Relaxation rate of a birth–death process with pairwise autocatalysis

A count n = 0, 1, 2, … rises by one at rate b(n) = 4 + 2n(n − 1) (inflow + pairwise autocatalysis) and falls by one at rate d(n) = 0.05n(n − 1)(n − 2) + 2n(n + 3) (three-body loss + recombination with an excess partner). Bound the generator's gap Δ, with no cut-off on n.

Bounds are rounded outwards (lower ones down, upper ones up), and the constant B in Hardy's inequality is rounded up. Percentages come from the printed bounds.

For any observable f, the differences f(n+1) − f(n) decay under a tridiagonal matrix whose row n is −d(n), a(n) = b(n) + d(n+1), −b(n+1). Constants drop out, so its lowest level is Δ. A positive trial vector with successive ratios v(n) gives Chen's Barta-type bound Δ ≥ inf κ(n), κ = a(n) − d(n)/v(n−1) − b(n+1)v(n).
With v = 1, κ = 0.15n² − 0.15n + 8, and runs 8, 8, 8.3, 8.9, 9.8, 11, …. Its least value is at n = 0, so Δ ≥ 8.

From π(n+1)/π(n) = b(n)/d(n+1), the equilibrium π runs 0.61, 0.31, 0.061, 0.014, 0.0038, …, with median 0. Hardy's inequality gives Δ ≥ 1/(4B), where B is the largest product of a tail's probability and the resistance Σ1/(πb) between it and the median. From the unrounded π, the largest is 0.387 × 0.408 for n ≥ 1. So Δ ≥ 1/(4 × 0.158) ≥ 1.58.

To force κ ≥ x, take p(n) = b(n+1)v(n) from the pivots p(n) = a(n) − x − b(n)d(n)/p(n−1):
n | b | d | a | p at x = 8.1, rounded down | at 8.2, up
0 | 4 | 0 | 12 | 3.9 | 3.8
1 | 4 | 8 | 24 | 7.69 | 7.38
2 | 8 | 20 | 44.3 | 15.3 | 14.5
3 | 16 | 36.3 | 73.2 | 27.1 | 25
4 | 28 | 57.2 | 111 | 43.8 | 38.8
5 | 44 | 83 | 158 | 66.5 | 55.7
6 | 64 | 114 | 214.5 | – | 75.4
7 | 88 | 150.5 | 280.8 | – | 97
8 | 116 | 192.8 | 357.2 | – | 119
9 | 148 | 241.2 | 444 | – | 136
10 | 184 | 296 | 541.5 | – | 133
11 | 224 | 357.5 | 650 | – | 39.7
12 | 268 | 426 | 769.8 | – | −2114
As p(5) ≥ b(6), continue with v = 1. Then κ(6 + j) − 8.1 ≥ 0.15j² + 1.65j + 4.4 ≥ 0, so Δ ≥ 8.1. The pivot −2114 shows that a finite block has a level at or below 8.2, so Δ ≤ 8.2.

The same two tests, with x optimized:
pivots kept | tail v | Δ ≥ | Δ ≤ | width over the best upper bound | seconds
3 | 1 | 8.03 | 8.96 | 11% | 0.04
6 | 1 | 8.134 | 8.32 | 2.3% | 0.04
9 | 1 | 8.172 | 8.212 | 0.49% | 0.04
11 | 1 | 8.1797 | 8.1937 | 0.17% | 0.04
14 | 1 | 8.18299 | 8.1858 | 0.034% | 0.05
17 | 1 | 8.18360 | 8.18411 | 0.0062% | 0.05
20 | 1 | 8.18371 | 8.18380 | 0.0011% | 0.05

So 8.18371 ≤ Δ ≤ 8.18380, a width of 0.0011% of the upper bound. Hardy reaches 19% of that bound, and v = 1 reaches 98%. The test function n has ⟨b⟩/Var n ≈ 4.624/0.5622, about 1.01 times that bound (uncertified).